Effective mass along ∇x from the ground state's density, in a simple cubic lattice with space group Pm3̄

In the infinite continuum, H = −∇² + (∇²√ρ)/√ρ has ground state √ρ, where

ρ = 1 + 0.04 C₁ + 0.08 C₂
C₁ = cos x + cos y + cos z
C₂ = cos(2x + z) + cos(2x − z) + cyclic

For small k along ∇x the lowest band is φ|k|². Bound φ = m/m*, which is also a mean-field condensate's superfluid fraction at this density. “+ cyclic” adds the two images, under x → y → z → x, of all the terms before it in its sum.

Bounds are rounded outwards (lower ones down, upper ones up). Percentages come from the printed numbers.

For periodic u, the state √ρ exp(iκ(x + u)) has energy κ²J, where J = ⟨ρ|∇(x + u)|²⟩ is a mean over the cell. The best u is exact to order κ², so φ = min J. Term by term, 0.4 ≤ ρ ≤ 1.6, so φ ≥ 0.4. By Cauchy–Schwarz, any conserved current also gives a lower bound. A uniform one gives φ ≥ 1/⟨1/ρ⟩ ≥ 0.97, and straight streamlines (Leggett) the mean of each line's harmonic mean, φ ≥ 0.98. At fixed x, ρ averages to 1 + 0.04 cos x, so the best u(x) gives the harmonic mean of that, φ ≤ 0.9993.

Any u has a residual r = ∇·ρ∇(x + u), and correcting it would lower J by exactly ⟨r (−∇·ρ∇)⁻¹ r⟩. Replacing ρ there by its extremes puts the minimum between J − R/0.4 and J − R/1.6, where R = ⟨r (−∇²)⁻¹ r⟩. These 19 waves are needed, with −∇²f = tf:

wave | t | mean square
f₁ = sin x | 1 | 1/2
f₂ = sin 2x cos z | 5 | 1/4
f₃ = sin x cos 2y | 5 | 1/4
f₄ = sin x cos y | 2 | 1/4
f₅ = sin x cos z | 2 | 1/4
f₆ = sin 2x | 4 | 1/2
f₇ = sin 2x cos y cos z | 6 | 1/8
f₈ = sin x cos 2y cos z | 6 | 1/8
f₉ = sin x cos y cos 2z | 6 | 1/8
f₁₀ = sin 2x cos 2y | 8 | 1/4
f₁₁ = sin 2x cos 2z | 8 | 1/4
f₁₂ = sin 3x cos z | 10 | 1/4
f₁₃ = sin x cos 3y | 10 | 1/4
f₁₄ = sin 3x cos 2y cos z | 14 | 1/8
f₁₅ = sin 2x cos y cos 3z | 14 | 1/8
f₁₆ = sin x cos 3y cos 2z | 14 | 1/8
f₁₇ = sin 4x | 16 | 1/2
f₁₈ = sin 4x cos 2z | 20 | 1/4
f₁₉ = sin 2x cos 4y | 20 | 1/4

∇x·∇C₁ = −f₁ and ∇x·∇C₂ = −4 f₂ − 2 f₃. So u = 0 has r = −0.04 f₁ − 0.32 f₂ − 0.16 f₃ and R = 0.04²×(1/2)/1 + 0.32²×(1/4)/5 + 0.16²×(1/4)/5 ≈ 0.007200, giving 0.9820 ≤ φ ≤ 0.9955. Next vary u in f₁, f₂ and f₃.

−∇·(C₁∇f₁) = f₄ + f₅ + f₆
−∇·(C₂∇f₁) = f₅ + 2 f₉ + 2 f₁₀ + 3 f₁₂
−∇·(C₁∇f₂) = (3/2) f₅ + 2 f₆ + 5 f₇ + 3 f₁₁ + (7/2) f₁₂
−∇·(C₂∇f₂) = 3 f₇ + 3 f₈ + 7 f₁₄ + 7 f₁₅ + 4 f₁₇ + 5 f₁₈
−∇·(C₁∇f₃) = (3/2) f₄ + 5 f₈ + 3 f₁₀ + (7/2) f₁₃
−∇·(C₂∇f₃) = f₆ − 3 f₈ + 3 f₉ + 7 f₁₄ + 7 f₁₆ + 5 f₁₉

With coefficients c₁, c₂ and c₃, J = 1 + 0.04 c₁ + 0.16 c₂ + 0.08 c₃ + 0.5 c₁² + 1.25 c₂² + 1.25 c₃². Near its minimum, u = −0.04 f₁ − 0.064 f₂ − 0.032 f₃ has J ≈ 0.992800 and
r = 0.00352 f₄ + 0.00864 f₅ + 0.00928 f₆ + 0.02816 f₇ + 0.01408 f₈ + 0.01408 f₉ + 0.01024 f₁₀ + 0.00768 f₁₁ + 0.01856 f₁₂ + 0.00448 f₁₃ + 0.05376 f₁₄ + 0.03584 f₁₅ + 0.01792 f₁₆ + 0.02048 f₁₇ + 0.0256 f₁₈ + 0.0128 f₁₉.
Then R ≈ 0.0001241 (its largest parts being 21% from f₁₄, 13% from f₇ and 11% from f₁₇), so 0.99248 ≤ φ ≤ 0.99273. The best u has the symmetry of ∇x·∇ρ, and all such waves up to a cutoff give:

symmetrized waves in u | J ≤ | φ ≥ | φ ≤ | width/(1 − φ) | time
9 with t ≤ 5 | 0.99278 | 0.99251 | 0.99272 | 2.9% | 10 ms
22 with t ≤ 10 | 0.99274 | 0.99257 | 0.99270 | 1.8% | 0.9 ms
49 with t ≤ 18 | 0.992681 | 0.992647 | 0.992673 | 0.35% | 6 ms
111 with t ≤ 33 | 0.99266671 | 0.99266611 | 0.99266656 | 0.0061% | 2 ms
250 with t ≤ 57 | 0.99266644 | 0.99266641 | 0.99266643 | 0.00027% | 14 ms

So 1.00738774 ≤ m*/m ≤ 1.00738777. Second order in ρ − 1 gives 1 − 0.007200, which is provably too high, by about 1.8% of 1 − φ.

Changing the modulation gives:

ρ | second order | certified φ
1 + 0.02 C₁ + 0.04 C₂ | 0.99820 | [0.99819, 0.99820]
1 + 0.08 C₂ | 0.99360 | [0.99352, 0.99353]
1 + 0.04 C₁ | 0.99920 | [0.99919, 0.99920]